Lower bounds from smaller clusters, for t π⁺ π⁻ μ⁻

Four point charges move in continuous three-dimensional space, with H = Σ pᵢ²/2mᵢ + Σᵢ<ⱼ qᵢqⱼ/rᵢⱼ and ħ = 1. Particles 1 to 4 are t, π⁺, π⁻, μ⁻, with charges +1, +1, −1, −1 and masses 26.58, 1.321, 1.321, 1 in muon masses, so that energies are in muonic hartree. Only Coulomb forces act, and nothing decays. E is the bottom of the spectrum, at zero total momentum. Labels such as 13 name groups of particles. Bound E by splitting H.

Bounds are rounded outwards (lower ones down, upper ones up), with each ν in the sums over pairs rounded down. Gaps, and percentages of them, come from the printed numbers.

If H is split into pieces, E is at least the sum of their ground energies. An attraction −g/r with kinetic energy νk²/2, where the momentum k is conjugate to the separation, has the ground energy −g²/(2ν). An isolated pair has ν = 1/mᵢ + 1/mⱼ:
attracting pairs | g | ν | energy alone
13 | 1 | 1/26.58 + 1/1.321 | −0.6292
14 | 1 | 1/26.58 + 1 | −0.4819
23 | 1 | 1/1.321 + 1/1.321 | −0.3303
24 | 1 | 1/1.321 + 1 | −0.2846

Drop the repulsions (12, 34) and divide each particle's kinetic energy equally among its attractions. Rounded down, the pairs get ν₁₃ = 0.3973; ν₁₄ = 0.5188; ν₂₃ = 0.7570; ν₂₄ = 0.8785, so E ≥ −½[1/0.3973 + 1/0.5188 + 1/0.7570 + 1/0.8785] ≥ −3.4520. Better, particle 1 gives 0.52 to 13 and 0.48 to 14; 2 gives 0.66 to 23 and 0.34 to 24; 3 gives 0.82 to 13 and 0.18 to 23; 4 gives 0.62 to 14 and 0.38 to 24. Then ν₁₃ = 0.6403; ν₁₄ = 0.6380; ν₂₃ = 0.6358; ν₂₄ = 0.6373, and E ≥ −½[1/0.6403 + 1/0.6380 + 1/0.6358 + 1/0.6373] ≥ −3.1356.

At zero total momentum p₁ can be eliminated, and any combination Σcₙpₙ with cⱼ − cᵢ = 1 (and c₁ = 0) is conjugate to the separation of i and j. A semidefinite program picks
k₁₃ = 0.292p₂ + p₃ + 0.097p₄, ν₁₃ = 0.666
k₁₄ = 0.244p₂ + 0.068p₃ + p₄, ν₁₄ = 0.796
k₂₃ = −0.648p₂ + 0.352p₃ − 0.125p₄, ν₂₃ = 0.945
k₂₄ = −0.536p₂ − 0.084p₃ + 0.464p₄, ν₂₄ = 1.017
To three decimals, Σνk² is 0.793p₂² + 0.794p₃² + 1.036p₄² + 0.076p₂·p₃ + 0.073p₂·p₄ + 0.075p₃·p₄, and twice the kinetic energy is 0.795p₂² + 0.795p₃² + 1.038p₄² + 0.075p₂·p₃ + 0.075p₂·p₄ + 0.075p₃·p₄. Unrounded, the latter minus the former is positive semidefinite. So E ≥ −½[1/0.666 + 1/0.796 + 1/0.945 + 1/1.017] ≥ −2.3997.

A triple can also keep part of a repulsion. Each takes a positive part of the kinetic form, which fixes its three ν (rounded here, with their shares of the isolated values; the rest of each is spent in triples that lack that pair). Its energy is at least inf (hφ)/φ for its Hamiltonian h and any φ > 0 (Barta). Here log φ is a polynomial of 255 terms in compactified distances, and Bernstein expansions verify the infimum. With optimized shares:
134: potential −0.56/r₁₃ − 0.66/r₁₄ + 0.65/r₃₄, with ν₁₃ = 0.3987 (50%), ν₁₄ = 0.5432 (52%), ν₃₄ = 0.6272 (36%). Its pair 14 alone would have −0.4010, and the triple is above −0.40502.
234: potential −0.3/r₂₃ − 0.42/r₂₄ + 0.35/r₃₄, with ν₂₃ = 0.4475 (30%), ν₂₄ = 0.6368 (36%), ν₃₄ = 0.0351 (2.0%). Its pair 24 alone would have −0.1385, and the triple is above −0.14026.
123: potential −0.44/r₁₃ − 0.7/r₂₃ + 0.6/r₁₂, with ν₁₃ = 0.3883 (49%), ν₂₃ = 0.8368 (55%), ν₁₂ = 0.1364 (17%). Its pair 23 alone would have −0.2928, and the triple is above −0.29464.
124: potential −0.34/r₁₄ − 0.58/r₂₄ + 0.4/r₁₂, with ν₁₄ = 0.4446 (43%), ν₂₄ = 0.8590 (49%), ν₁₂ = 0.0944 (12%). Its pair 24 alone would have −0.1958, and the triple is above −0.20422.
So E ≥ −0.40502 − 0.14026 − 0.29464 − 0.20422 ≥ −1.0442.

Alternatively, keep all six forces. At each distance R of its nuclei, a hydrogen molecule's electrons lie above the clamped curve W(R), which includes 1/R and is bounded below separately. Let −ε(s) be the resulting lower bound on the nuclear motion sk²/2 + W, so that ε(0) = 1.1746. Let 3 and 4 play the molecule's electrons, with an inverse mass of at least a = 0.757, and keep only the relative motion of 1 and 2, whose inverse masses, rounded down, add up to ν = 0.79462. Scaling gives s = ν/a ≥ 1, and E ≥ −ε/a = −1.0118/0.757 ≥ −1.3366. Better, give a share θ of the whole potential to this molecule, with a = 0.757, and the rest to a second, of opposite charges, in which 1 and 2 play the electrons, with inverse mass b = 0.03762. What is left lets the nuclei vibrate with s = (0.79462 − 2b)/a ≥ 0.95 and (1.757 − 2a)/b ≥ 6.4. So E ≥ −1.0118θ²/a − 1.0118(1 − θ)²/b, whose maximum, near θ = 0.953, is at least −1.2734. The value ε = 1.0118 isn't set by the well, but is all that is proved about W beyond R = 170.

From above, 200 correlated Gaussians give E ≤ −0.9220, in ball arithmetic. Relative to that energy:
pieces | E ≥ | gap | seconds
pairs, equal shares | −3.4520 | 274% | –
pairs, tuned shares | −3.1356 | 240% | –
pairs, mixed momenta | −2.3997 | 160% | 0.04
triples | −1.0442 | 13% | 96
one hydrogen molecule | −1.3366 | 45% | –
two hydrogen molecules | −1.2734 | 38% | –
Thus −1.0442 ≤ E ≤ −0.9220, from the row for triples. Triples close 92% of the gap that pairs leave.

The rest is uncertified. The triples' own trial energies add up to −1.0364, so up to about 6.4% of their gap comes from bounding them, and the rest from the splitting. With the repulsions dropped, the best triples would give about −2.31. In the Gaussian state the repulsion is 0.332 (12) and 0.337 (34), or 45% of the pairs' gap of 1.4777. Each triple's mean in that state exceeds its bound. The last column is the loss, relative to |E|, of the best splitting without that triple and its copies.
triple | mean | excess, over all copies | loss without it
134 | −0.36817 | 0.03685 | 25%
234 | −0.10983 | 0.03043 | 13%
123 | −0.26596 | 0.02868 | 27%
124 | −0.17811 | 0.02611 | 17%

The relaxations' optimal ⟨1/r⟩, beside the Gaussian state's:
pairs | coupling | pairs' optimum | triples' optimum | Gaussians
12 | +1 | dropped | 0.36 | 0.332
13 | −1 | 1.50 | 0.97 | 1.14
14 | −1 | 1.26 | 0.69 | 0.458
23 | −1 | 1.06 | 0.54 | 0.372
24 | −1 | 0.983 | 0.54 | 0.541
34 | +1 | dropped | 0.31 | 0.337